The saturation field of the spin-½ Heisenberg diamond chain

Each cell n ∈ ℤ has spins aₙ, bₙ and cₙ of length ½ (ħ = 1), and

H = H₀ − h Sᶻ_total, with H₀ = Σₙ [aₙ·bₙ + aₙ·cₙ + bₙ·aₙ₊₁ + cₙ·aₙ₊₁ − 0.5 bₙ·cₙ].

Bracket h_sat, the least h at which the polarized state is a ground state.

Upper bounds are rounded up, after adding a tiny safety margin.

The polarized state has ⟨H₀⟩ = 4 × 1/4 − 0.5 × 1/4 = 0.875 per cell. A magnon (one spin lowered by a step) of momentum k costs an eigenvalue of h + T, where the Hermitian matrix T has

T_aa = −2, T_bb = −0.75, T_cc = −0.75, T_ab = 0.5 (1 + e^(−ik)), T_ac = 0.5 (1 + e^(−ik)), T_bc = −0.25.

With u = cos k, det(h + T) = (h − 0.5)(h² − 3h − u + 1). This is h(h − 3)(h − 0.5) at k = 0 and (h − 2)(h − 1)(h − 0.5) at k = π. Over all k, the largest root in h occurs at k = 0. Below it a magnon lowers the energy, so h_sat ≥ h₁ = 3, where det(h + T) = −2.5(u − 1).

For each spin let ν = ½ − Sᶻ and β = S⁺. Then, summing the quadratic form over sites, H = const + β†(h + T)β + V, with

V = Σₙ [ν(aₙ)ν(bₙ) + ν(aₙ)ν(cₙ) + ν(bₙ)ν(aₙ₊₁) + ν(cₙ)ν(aₙ₊₁) − 0.5 ν(bₙ)ν(cₙ)].

At h = 3, with |A|² = A†A, β†(h + T)β = Σₙ [(1/36) |2a⁺ₙ + 9b⁺ₙ − c⁺ₙ + 2a⁺ₙ₊₁|² + (5/36) |a⁺ₙ + 4c⁺ₙ + a⁺ₙ₊₁|² + (1/4) |a⁺ₙ − a⁺ₙ₊₁|²]. Magnons attract through ν(bₙ)ν(cₙ), so h₁ might not suffice.

From above, H is the sum of the translates of

K = a₁·b₁ + a₁·c₁ + b₁·a₂ + c₁·a₂ − (1/2) b₁·c₁ − h[(1/2) (aᶻ₁ + aᶻ₂) + bᶻ₁ + cᶻ₁],

whose polarized state lies below all its states with 1, 2, 3 and 4 magnons beyond h ≈ 3.00000, 2.434, 0.900 and 0.000, so h_sat ≤ 3.00001.

So 3 ≤ h_sat ≤ 3.00001, which is within 0.00001 of h₁.

With coupling g on bₙ·cₙ, the cluster c₁…b₃ confirms each h₁ as h_sat to 0.00001:

g | h₁ | reached at
each of −0.25, −0.75, −1, −1.5 and −2 | 3 | k = 0